A donor with mass ratio 2, m = 1, odd in z: a lower bound from the local energy, built term by term

An electron moves at distance r from a charge 1 fixed at the origin, and at distance ρ from the z axis. Its mass is 2 along z and 1 across, so throughout, the z terms of ∇² and of products of gradients are divided by 2. E is the lowest level with angular momentum 1 about the z axis that is odd in z. In the crystal's effective atomic units
  H = −∇²/2 + V, with V = −1/r.
A large variational calculation gives E ≈ −0.0730803 (computed), and the continuum for this symmetry starts at 0. The task is to prove a lower bound without a basis set.

The configurations are 0 ≤ ρ ≤ r. The lowest state is unique and has no nodes beyond those that its symmetry forces, so it is χ times a function of r and ρ, where χ = (x + iy)z. As ∇²χ = 0, ∇²(χf) = χΔf, where Δf = ∇²f + 2∇χ·∇f/χ. Then
  |∇r|² = 1/2 + ρ²/(2r²), |∇ρ|² = 1, ∇r·∇ρ = ρ/r, Δr = 5/r − ρ²/(2r³), Δρ = 3/ρ.

The local energy of φ = χ exp(−S) is
  W = Hφ/φ = V + ΔS/2 − |∇S|²/2.
For any state ψ of this form, integration by parts gives ⟨ψ|H − W|ψ⟩ = ∫|∇ψ − ψ∇φ/φ|²/2 ≥ 0, so E ≥ inf W (Barta's inequality). Here S must be finite inside the region. It may have cusps, but no kink across a surface, which would add a delta function to W. W is concave in the coefficients of S, so optimizing them is a convex problem with one constraint for each configuration, and only a few constraints are active. Adding a multiple of f to S changes W at the rate Δf/2 − ∇S·∇f. It can raise the best bound by at most its coefficient times the sum of these rates, weighted by the active constraints' Lagrange multipliers. Limits are for ε → 0⁺. Where W diverges, the constraint is that its leading coefficient is not negative, and the rates are those of that coefficient. The rates use the printed coefficients. Multipliers and optimized values are only computed. The multipliers add up to 1, apart from those where W diverges, and negligible ones are left out. “Proved” means that W ≥ the bound, with its denominators cleared, was verified rigorously for all configurations by Bernstein subdivision. Proved bounds are rounded down, and the gaps and their percentages come from the bounds and E as printed.

Start with S = αr, for which
  W = (5α − 2)/(2r) − αρ²/(4r³) − α²/4 − α²ρ²/(4r²).
With α = 0.445, E ≥ −0.1 is proved, which leaves a gap of 0.027 to the computed E.
At the optimum, the active constraints are:
  (1) r = 5, ρ = 5 (perpendicular to the axis): W = −α²/2 + 9α/20 − 1/5, multiplier 0.99
  (2) r = 1/ε, ρ = 1/ε (far away, perpendicular to the axis): W → −α²/2, multiplier 0.01
Constraint (1) lies on r = ρ, where
  W = (9α − 4)/(4ρ) − α²/2.

Each new term comes from a scan of simple ones, with constants sized from the variational wave function. Every candidate in turn is added, with all the coefficients roughly optimized, and one is picked by how much of the gap it closes, with a penalty for a long Δf. The other candidates shown are sampled afterwards, favouring those that gain, but leaving out any that beat it or nearly tie. Pairs of the candidates shown are tried too, though some may be skipped. A pair is kept only if it looks clearly better than those tried that include the term picked and have no tiny coefficient. The search also tries dropping a term that it added earlier, or changing any constant in it. These tries are reported only when they are adopted.

Round 1. About 60 candidates are tried for a term βf, including these:
  f = ρ³/r², Δf = 15ρ/r² − 19ρ³/r⁴ + 4ρ⁵/r⁶.
  f = ln(100 + r²), Δf = 11/(100 + r²) − 2r²/(100 + r²)² − 2ρ²/(100 + r²)².
  f = ρ²/(3 + r), Δf = 8/(3 + r) − 9ρ²/(r(3 + r)²) + ρ⁴/(2r³(3 + r)²) + ρ⁴/(r²(3 + r)³) + ρ²/(3 + r)³.
  f = ρ²/r, Δf = 8/r − 8ρ²/r³ + 3ρ⁴/(2r⁵).
  f = ρ⁶/r⁵, Δf = 48ρ⁴/r⁵ − 70ρ⁶/r⁷ + 35ρ⁸/(2r⁹).
  f = ρ²/(20 + ρ²), Δf = 3200/(20 + ρ²)³.
  f = ln(2 + ρ), Δf = 3/(ρ(2 + ρ)) − 1/(2 + ρ)². It makes εW → 3β/4 at r = 5 + ε, ρ = ε, so β ≥ 0.
The rates are left out, because not all their weighted sums are reliable.
With all the coefficients optimized again:
  f | best β | bound
  ρ³/r² | −0.045 | −0.0881
  ln(100 + r²) | no gain (meaning under about 1% of what is left to gain)
  ρ²/(3 + r) | −0.13 | −0.0777
  ρ²/r | −0.035 | −0.0886
  ρ⁶/r⁵ | −0.073 | −0.0888
  ρ²/(20 + ρ²) | no gain
  ln(2 + ρ) | no gain
Keep ρ²/(3 + r), so that S = αr + βρ²/(3 + r).
With β = −0.13 and α = 0.524, E ≥ −0.0779 is proved, which leaves a gap of 0.0048.
At the optimum, the active constraints are:
  (1) r = 3.8, ρ = 3.8 (perpendicular to the axis): multiplier 0.48
  (2) r = 10, ρ = 0 (along the axis): W = −α²/4 + α/4 + 4β/13 − 1/10, multiplier 0.33
  (3) r = 1/ε, ρ = 1/ε (far away, perpendicular to the axis): W → −α²/2 − αβ − β²/2, multiplier 0.19
Constraint (2) lies on ρ = 0, where
  W = (5α − 2)/(2r) − α²/4 + 4β/(3 + r).

Round 2. About 60 candidates are tried for a term γf, including these:
  f = ρ³/r².
  f = ρ⁴/r², Δf = 24ρ²/r² − 23ρ⁴/r⁴ + 4ρ⁶/r⁶. It makes ε²W → −2γ² at r = 1/ε, ρ = 1/ε, so γ = 0.
  f = ρ⁴/r³, Δf = 24ρ²/r³ − 33ρ⁴/r⁵ + 15ρ⁶/(2r⁷).
  f = ρ²/(5 + ρ), Δf = 8/(5 + ρ) − 7ρ/(5 + ρ)² + 2ρ²/(5 + ρ)³.
  f = r²ρ²/(200 + r²), Δf = 8r²/(200 + r²) + 19ρ²/(200 + r²) − 23r²ρ²/(200 + r²)² − 4ρ⁴/(200 + r²)² + 4r⁴ρ²/(200 + r²)³ + 4r²ρ⁴/(200 + r²)³. It makes ε²W → −2γ² at r = 1/ε, ρ = 1/ε, so γ = 0.
  f = r²/(200 + r²), Δf = 200(2200 + 7r² − 4ρ²)/(200 + r²)³.
With all the coefficients optimized again:
  f | rates at (1), (2), (3) | weighted sum | best γ | bound
  ρ³/r² | −0.42, 0, −0.39 | −0.28 | −0.019 | −0.0745
  ρ⁴/r³ | −0.62, 0, −0.39 | −0.37 | −0.0097 | −0.0744
  ρ²/(5 + ρ) | 0.020, 0.8, −0.39 | 0.20 | 0.048 | −0.0762
  r²/(200 + r²) | 0.0089, −0.00090, 0 | 0.0040 | 0.31 | −0.0771
Keep ρ⁴/r³, so that S = αr + βρ²/(3 + r) + γρ⁴/r³.
With γ = −0.0097, β = −0.118 and α = 0.5134, E ≥ −0.07439 is proved, which leaves a gap of 0.0013.
At the optimum, the active constraints are:
  (1) r = 6.1, ρ = 4.3 (at 45° to the axis): multiplier 0.65
  (2) r = 1/ε, ρ = 1/ε (far away, perpendicular to the axis): W → −α²/2 − αβ − αγ − β²/2 − βγ − γ²/2, multiplier 0.19
  (3) r = 3.8, ρ = 3.8 (perpendicular to the axis): multiplier 0.16

Round 3. About 60 candidates are tried for a term δf, including these:
  f = ρ³/(20 + r)², Δf = 15ρ/(20 + r)² − 22ρ³/(r(20 + r)³) + ρ⁵/(r³(20 + r)³) + 3ρ⁵/(r²(20 + r)⁴) + 3ρ³/(20 + r)⁴.
  f = ρ⁴/r². It makes ε²W → −2δ² at r = 1/ε, ρ = 1/ε, so δ = 0.
  f = ln(100 + r²).
  f = ln(20 + ρ), Δf = 3/(ρ(20 + ρ)) − 1/(20 + ρ)². It makes εW → 3δ/40 at r = 5 + ε, ρ = ε, so δ ≥ 0.
  f = ρ³/r².
With all the coefficients optimized again:
  f | rates at (1), (2), (3) | weighted sum | best δ | bound
  ρ³/(20 + r)² | 0.022, −0.39, 0.012 | −0.058 | −0.0076 | −0.07414
  ln(100 + r²) | 0.0086, 0, 0.019 | 0.0086 | 0.20 | −0.07376
  ln(20 + ρ) | 0.0028, 0, −0.0015 | 0.0016 | 0.092 | −0.07431
  ρ³/r² | 0.215, −0.386, −0.409 | 0.00097 | no gain
Keep ln(100 + r²), so that S = αr + βρ²/(3 + r) + γρ⁴/r³ + δ ln(100 + r²).
With δ = 0.2, γ = −0.011, β = −0.113 and α = 0.495, E ≥ −0.07379 is proved, which leaves a gap of 0.00071.
At the optimum, the active constraints are:
  (1) r = 7.59, ρ = 5.45 (at 46° to the axis): multiplier 0.69
  (2) r = 13, ρ = 13 (perpendicular to the axis): multiplier 0.17
  (3) r = 3.22, ρ = 3.05 (at 71° to the axis): multiplier 0.14

Round 4. About 60 candidates are tried for a term ηf, including these:
  f = ρ²/r.
  f = ln(10 + r² − ρ²), Δf = 3/(10 + r² − ρ²) − 2r²/(10 + r² − ρ²)² + 2ρ²/(10 + r² − ρ²)².
  f = ln(200 + r²), Δf = 11/(200 + r²) − 2r²/(200 + r²)² − 2ρ²/(200 + r²)².
  f = ln(20 + ρ). It makes εW → 3η/40 at r = 5 + ε, ρ = ε, so η ≥ 0.
  f = ρ³/r².
With all the coefficients optimized again:
  f | rates at (1), (2), (3) | weighted sum | best η | bound
  ρ²/r | 0.069, −0.34, −0.059 | −0.018 | −0.0090 | −0.07368
  ln(10 + r² − ρ²) | −0.033, 0.15, 0.11 | 0.018 | 0.0023 | −0.07374
  ln(200 + r²) | 0.000953, −0.0154, 0.0137 | −0.000042 | no gain
  ln(20 + ρ) | −0.00035, −0.0089, 0.0038 | −0.0012 | no gain
  ρ³/r² | 0.127, −0.394, −0.192 | −0.0062 | −0.0063 | −0.07374
Keep ρ²/r, so that S = αr + βρ²/(3 + r) + γρ⁴/r³ + δ ln(100 + r²) + ηρ²/r.
With η = −0.009, δ = 0.2, γ = −0.01, β = −0.1027 and α = 0.4923, E ≥ −0.0737 is proved, which leaves a gap of 0.00062.
At the optimum, the active constraints are:
  (1) r = 6.8, ρ = 4.5 (at 41° to the axis): multiplier 0.55
  (2) r = 13, ρ = 13 (perpendicular to the axis): multiplier 0.3
  (3) r = 3.44, ρ = 3.08 (at 64° to the axis): multiplier 0.15

Round 5. About 55 candidates are tried for a term ζf, including these:
  f = ρ²/(200 + ρ²), Δf = 320000/(200 + ρ²)³.
  f = ln(50 + ρ²), Δf = 8/(50 + ρ²) − 4ρ²/(50 + ρ²)².
  f = ρ³/r, Δf = 15ρ/r − 10ρ³/r³ + 3ρ⁵/(2r⁵). It makes ε²W → −2ζ² at r = 1/ε, ρ = 1/ε, so ζ = 0.
  f = ρ⁴/(3 + r)³, Δf = 24ρ²/(3 + r)³ − 39ρ⁴/(r(3 + r)⁴) + 3ρ⁶/(2r³(3 + r)⁴) + 6ρ⁶/(r²(3 + r)⁵) + 6ρ⁴/(3 + r)⁵.
  f = ρ³/(20 + r), Δf = 15ρ/(20 + r) − 11ρ³/(r(20 + r)²) + ρ⁵/(2r³(20 + r)²) + ρ⁵/(r²(20 + r)³) + ρ³/(20 + r)³. It makes ε²W → −2ζ² at r = 1/ε, ρ = 1/ε, so ζ = 0.
  f = ρ²/(20 + ρ), Δf = 8/(20 + ρ) − 7ρ/(20 + ρ)² + 2ρ²/(20 + ρ)³.
  f = ρ²/(20 + r), Δf = 8/(20 + r) − 9ρ²/(r(20 + r)²) + ρ⁴/(2r³(20 + r)²) + ρ⁴/(r²(20 + r)³) + ρ²/(20 + r)³.
With all the coefficients optimized again:
  f | rates at (1), (2), (3) | weighted sum | best ζ | bound
  ρ²/(200 + ρ²) | 0.0060, −0.012, 0.0075 | 0.00083 | 0.40 | −0.07350
  ln(50 + ρ²) | 0.018, −0.036, 0.025 | 0.0029 | 0.12 | −0.07350
  ρ⁴/(3 + r)³ | 0.10, −0.30, 0.086 | −0.022 | −0.021 | −0.07335
  ρ²/(20 + ρ) | 0.0580, −0.165, 0.0658 | −0.0077 | −0.012 | −0.07364
  ρ²/(20 + r) | 0.0597, −0.174, 0.0632 | −0.0099 | −0.029 | −0.07359
Keep ρ⁴/(3 + r)³, so that S = αr + βρ²/(3 + r) + γρ⁴/r³ + δ ln(100 + r²) + ηρ²/r + ζρ⁴/(3 + r)³.
With ζ = −0.021, η = −0.0435, δ = 0.22, γ = −0.003, β = −0.0515 and α = 0.484, E ≥ −0.07336 is proved, which leaves a gap of 0.00028.
At the optimum, the active constraints are:
  (1) r = 7.45, ρ = 5.46 (at 47° to the axis): multiplier 0.64
  (2) r = 10, ρ = 10 (perpendicular to the axis): multiplier 0.23
  (3) r = 3.6, ρ = 2 (at 34° to the axis): multiplier 0.07
  (4) r = 3.2, ρ = 3.2 (perpendicular to the axis): multiplier 0.06

Round 6. About 50 candidates are tried for a term κf, including these:
  f = ρ²/(200 + r²), Δf = 8/(200 + r²) − 19ρ²/(200 + r²)² + 4r²ρ²/(200 + r²)³ + 4ρ⁴/(200 + r²)³.
  f = ρ³/(20 + r). It makes ε²W → −2κ² at r = 1/ε, ρ = 1/ε, so κ = 0.
  f = ρ⁴/r². It makes ε²W → −2κ² at r = 1/ε, ρ = 1/ε, so κ = 0.
  f = ln(100 + r² − ρ²), Δf = 3/(100 + r² − ρ²) − 2r²/(100 + r² − ρ²)² + 2ρ²/(100 + r² − ρ²)².
  f = ρ³/r. It makes ε²W → −2κ² at r = 1/ε, ρ = 1/ε, so κ = 0.
  f = ρ⁶/r⁵.
With all the coefficients optimized again:
  f | rates at (1), (2), (3), (4) | weighted sum | best κ | bound
  ρ²/(200 + r²) | 0.0023, −0.013, 0.014, 0.0052 | −0.00023 | −0.11 | −0.073332
  ln(100 + r² − ρ²) | −0.0048, 0.015, 0.0012, 0.015 | 0.0014 | 0.089 | −0.073262
  ρ⁶/r⁵ | 0.21, −0.62, 0.35, −1.1 | −0.050 | −0.0014 | −0.073305
Keep ln(100 + r² − ρ²), so that S = αr + βρ²/(3 + r) + γρ⁴/r³ + δ ln(100 + r²) + ηρ²/r + ζρ⁴/(3 + r)³ + κ ln(100 + r² − ρ²).
With κ = 0.09, ζ = −0.013, η = −0.041, δ = 0.14, γ = −0.0041, β = −0.0509 and α = 0.48477, E ≥ −0.073269 is proved, which leaves a gap of 0.00019.

In all, S = 0.48477r − 0.0509ρ²/(3 + r) − 0.0041ρ⁴/r³ + 0.14 ln(100 + r²) − 0.041ρ²/r − 0.013ρ⁴/(3 + r)³ + 0.09 ln(100 + r² − ρ²)
gives E ≥ −0.073269. The gap is 0.70% of the first one, and 0.26% of the binding energy. Optimized, all the terms give −0.073262, and leaving out one that was added earlier would give:
  without ρ²/(3 + r): −0.07459
  without ρ⁴/r³: −0.07355
  without ln(100 + r²): −0.07372
  without ρ²/r: −0.07367
  without ρ⁴/(3 + r)³: −0.07340